An electron in an orthorhombic nanocrystal with 8 facets

In nm, the crystal is cut out by x ≤ 2, y ≤ 2 and y + z ≤ 4, with their images under all sign changes. Bound the lowest eigenvalue λ of the continuum −∇² with hard walls, and the confinement energy 38.1λ/m meV for an effective mass of m = 0.25 electron masses.

Bounds are rounded outwards (lower ones down, upper ones up). Gaps, percentages and energies in meV come from the printed bounds.

facet | copies | corners | area | distance from (0, 0, 0) | copies×area/distance
x = 2 | 2 | (2, −2, −2), (2, 0, −4), (2, 2, −2), (2, 2, 2), (2, 0, 4), (2, −2, 2) | 24 | 2 | 24
y = 2 | 2 | (−2, 2, −2), (−2, 2, 2), (2, 2, 2), (2, 2, −2) | 16 | 2 | 16
y + z = 4 | 4 | (−2, 2, 2), (−2, 0, 4), (2, 0, 4), (2, 2, 2) | 8√2 | 2√2 | 16

The volume is 32 + 64/3 + 128/3 = 96, and a ball of that volume has a lower level (Faber–Krahn), so λ ≥ 1.223. A trial state that is constant on scaled copies of the surface gives λ ≤ π²Σ(area/distance)/(3×volume) ≈ π²×56.000/(3×96.000), at most 1.920.

The section at height z or −z has the area S = 16 for 0 ≤ z ≤ 2 and 32 − 8z for 2 ≤ z ≤ 4. By Faber–Krahn in the plane it costs at least V = (2.4048255…)²π/S, so the lowest level of −f″ + Vf is a lower bound. With each slab's least V, integrate −f″ + Vf = 1.33f downwards from f(4) = 0:

down to z | largest S | V ≥ | −f′/f
3.75 | 2.000 | 9.08 | 4.63
3.5 | 4.000 | 4.54 | 2.58
3.25 | 6.000 | 3.02 | 1.84
3 | 8.000 | 2.27 | 1.43
2.75 | 10.00 | 1.81 | 1.14
2.5 | 12.00 | 1.51 | 0.924
2.25 | 14.00 | 1.29 | 0.743
2 | 16.00 | 1.13 | 0.584
1.75 | 16.00 | 1.13 | 0.465
1.5 | 16.00 | 1.13 | 0.372
1.25 | 16.00 | 1.13 | 0.294
1 | 16.00 | 1.13 | 0.227
0.75 | 16.00 | 1.13 | 0.167
0.5 | 16.00 | 1.13 | 0.112
0.25 | 16.00 | 1.13 | 0.060
0 | 16.00 | 1.13 | 0.010

With no node and f still growing at the middle, λ ≥ 1.33. Among states even under x → −x, y → −y and z → −z, Liu's Crouzeix–Raviart bound (7612 faces) puts the first two levels above 1.41 and 3.05. Given the second, Lehmann–Goerisch turns each Ritz upper bound into a lower one, here with polynomials on 50 tetrahedra:

degree | functions | lower | upper | gap/upper | time
2 | 67 | 1.486 | 1.515 | 1.9% | 20 ms
3 | 224 | 1.4997 | 1.5009 | 0.080% | 40 ms
4 | 530 | 1.50026 | 1.50043 | 0.011% | 90 ms
6 | 1789 | 1.500345 | 1.500367 | 0.0015% | 0.5 s

With 1.500345 ≤ λ ≤ 1.500367, the energy is 228.652 to 228.656 meV, of which Faber–Krahn proves 82% and the slices 89%. The lowest level that is odd under x → −x lies in [3.35035, 3.35107], by the same method, so it is 281.93 to 282.06 meV higher. The lowest level that is odd under y → −y lies in [3.4216, 3.4231], by the same method, so it is 292.79 to 293.03 meV higher. The lowest level that is odd under z → −z lies in [2.27178, 2.27224], by the same method, so it is 117.56 to 117.64 meV higher.